Rydberg blockade on a king's graph with vacancies (15 atoms), at detuning Δ = 0

15 atoms sit on a square grid of spacing 1 (dots are empty):
  1  2  3  .  4
  5  6  .  7  .
  8  9 10 11 12
  .  . 13 14 15
A radius of 1.6 blockades 32 pairs. No such pair may be doubly excited. In units of half the Rabi frequency, H = −Σ σˣᵢ − Δk on the allowed configurations, where k counts excited atoms and Δ = 0. Bound the lowest energy E₀.

Bounds, including those on Hψ/ψ, ⟨k⟩ and the cliques' levels, are rounded outwards (lower ones down, upper ones up). Widths come from the printed bounds.

Keeping the blockade only inside the cliques {1,2,5,6}, {3}, {4,7}, {8}, {9,10,13}, {11,12,14,15} enlarges the space, which can only lower the energy. Each clique is then a superatom whose drive grows as √size, with lowest level −√4 = −2, −√3 > −1.733, −√2 > −1.415 and −√1 = −1, so E₀ ≥ −2×2 − 1.733 − 1.415 − 2×1 = −9.148.

Off-diagonal elements are ≤ 0, so E₀ ≥ min Hψ/ψ for any ψ > 0 (Barta). The N(k) configurations with k excitations leave at most F(k) atoms free to be excited. Take ψ = 0.65ᵏ. Then Hψ/ψ (last column) is lowest for an excited set that leaves the most free:
k | N | such a set | its free atoms | F | −k/0.65 − 0.65F ≥
0 | 1 | {} | {1…15} | 15 | −9.75
1 | 15 | {4} | {1,2,3,5,6,8…15} | 13 | −9.99
2 | 73 | {3,4} | {1,5,8…15} | 10 | −9.58
3 | 139 | {1,3,4} | {8…15} | 8 | −9.82
4 | 111 | {1,3,4,8} | {10…15} | 6 | −10.06
5 | 36 | {1,3,4,8,10} | {12,15} | 2 | −9
6 | 4 | {1,3,4,8,10,12} | {} | 0 | −9.24
So this ψ gives E₀ ≥ −10.06. From above, ψ = 0.55ᵏ weights the rows by N×0.3025ᵏ ≈ 1, 4.54, 6.68, 3.85, 0.929, 0.0912, 0.00306. The unrounded weights give ⟨k⟩ ≥ 1.968, so E₀ ≤ −(2/0.55)⟨k⟩ ≤ −7.15.

Now let ψ be any function of k. Barta gives E₀ ≥ −9.74 if every ratio r(k) = ψ(k+1)/ψ(k) has F(k)r(k) ≤ 9.74 − k/r(k−1). Rounding each down:
  r(0) = 9.74/15 → 0.649
  r(1) = (9.74 − 1/0.649)/13 → 0.63
  r(2) = (9.74 − 2/0.63)/10 → 0.656
  r(3) = (9.74 − 3/0.656)/8 → 0.645
  r(4) = (9.74 − 4/0.645)/6 → 0.589
  r(5) = (9.74 − 5/0.589)/2 → 0.625
and finally 9.74 − 6/0.625 ≈ 0.14 ≥ 0. This is a tridiagonal eigenproblem with squared off-diagonals (k+1)F(k) = 15, 26, 30, 32, 30, 12. Rayleigh's upper bound replaces F(k) by its mean (k+1)N(k+1)/N(k), giving 15, 2²×73/15 ≈ 19.5, 3²×139/73 ≈ 17.1, 4²×111/139 ≈ 12.8, 5²×36/111 ≈ 8.11, 6²×4/36 ≈ 4.00.

Or each excited atom brings its own factor:
atoms | neighbours | factor | true occupation ≈
4 | 4: {7} | 0.82 | 0.44
1 | 1: {2,5,6} | 0.74 | 0.31
3 | 3: {2,6,7} | 0.82 | 0.34
8 | 8: {5,6,9} | 0.72 | 0.31
15 | 15: {11,12,14} | 0.61 | 0.21
2 | 2: {1,3,5,6} | 0.49 | 0.07
12 | 12: {7,11,14,15} | 0.61 | 0.17
13 | 13: {9,10,11,14} | 0.61 | 0.18
5 | 5: {1,2,6,8,9} | 0.36 | 0.05
7 | 7: {3,4,10,11,12} | 0.57 | 0.03
9 | 9: {5,6,8,10,13} | 0.51 | 0.07
14 | 14: {10,11,12,13,15} | 0.36 | 0.05
10 | 10: {6,7,9,11,13,14} | 0.61 | 0.14
11 | 11: {7,10,12,13,14,15} | 0.36 | 0.04
6 | 6: {1,2,3,5,8,9,10} | 0.29 | 0.01
Of the 379 configurations, none is worse than the first of these three:
  {2,7,9,14} excited, none free: −1/0.49 − 1/0.57 − 1/0.51 − 1/0.36 ≥ −8.534
  {1,3,4,9,14} excited, none free: −1/0.74 − 2/0.82 − 1/0.51 − 1/0.36 ≥ −8.529
  {1,3,4,9,11} excited, none free: −1/0.74 − 2/0.82 − 1/0.51 − 1/0.36 ≥ −8.529
So E₀ ≥ −8.534, against −10.06 with one factor.

Barta's and Rayleigh's bounds, each optimized separately, with parameters counted after symmetry and widths relative to the 7.5627 that driving provably gains:
  ψ(k), from the two tridiagonal eigenvalues (6 parameters): [−9.7328, −7.1962], 34%
  a factor per excited atom (15 parameters): [−8.4823, −7.5418], 12%
  × a function of k (20 parameters): [−8.1162, −7.5479], 7.5%
  × a factor per free atom (31 parameters, 0.2 s): [−7.6596, −7.5617], 1.3%
  × pair factors at distance 2 in the blockade graph (60 parameters, 0.6 s): [−7.6117, −7.5622], 0.65%
  eigenvector (all 379 configurations): [−7.5628, −7.5627]

Eigenvectors also give E₀ ≥ −6.9939 at Δ = −0.25 and −8.2113 at 0.25. By concavity in Δ, the ground state's ⟨k⟩ lies between 4(7.5627 − 6.9939) = 2.2752 and 4(8.2113 − 7.5627) = 2.5944.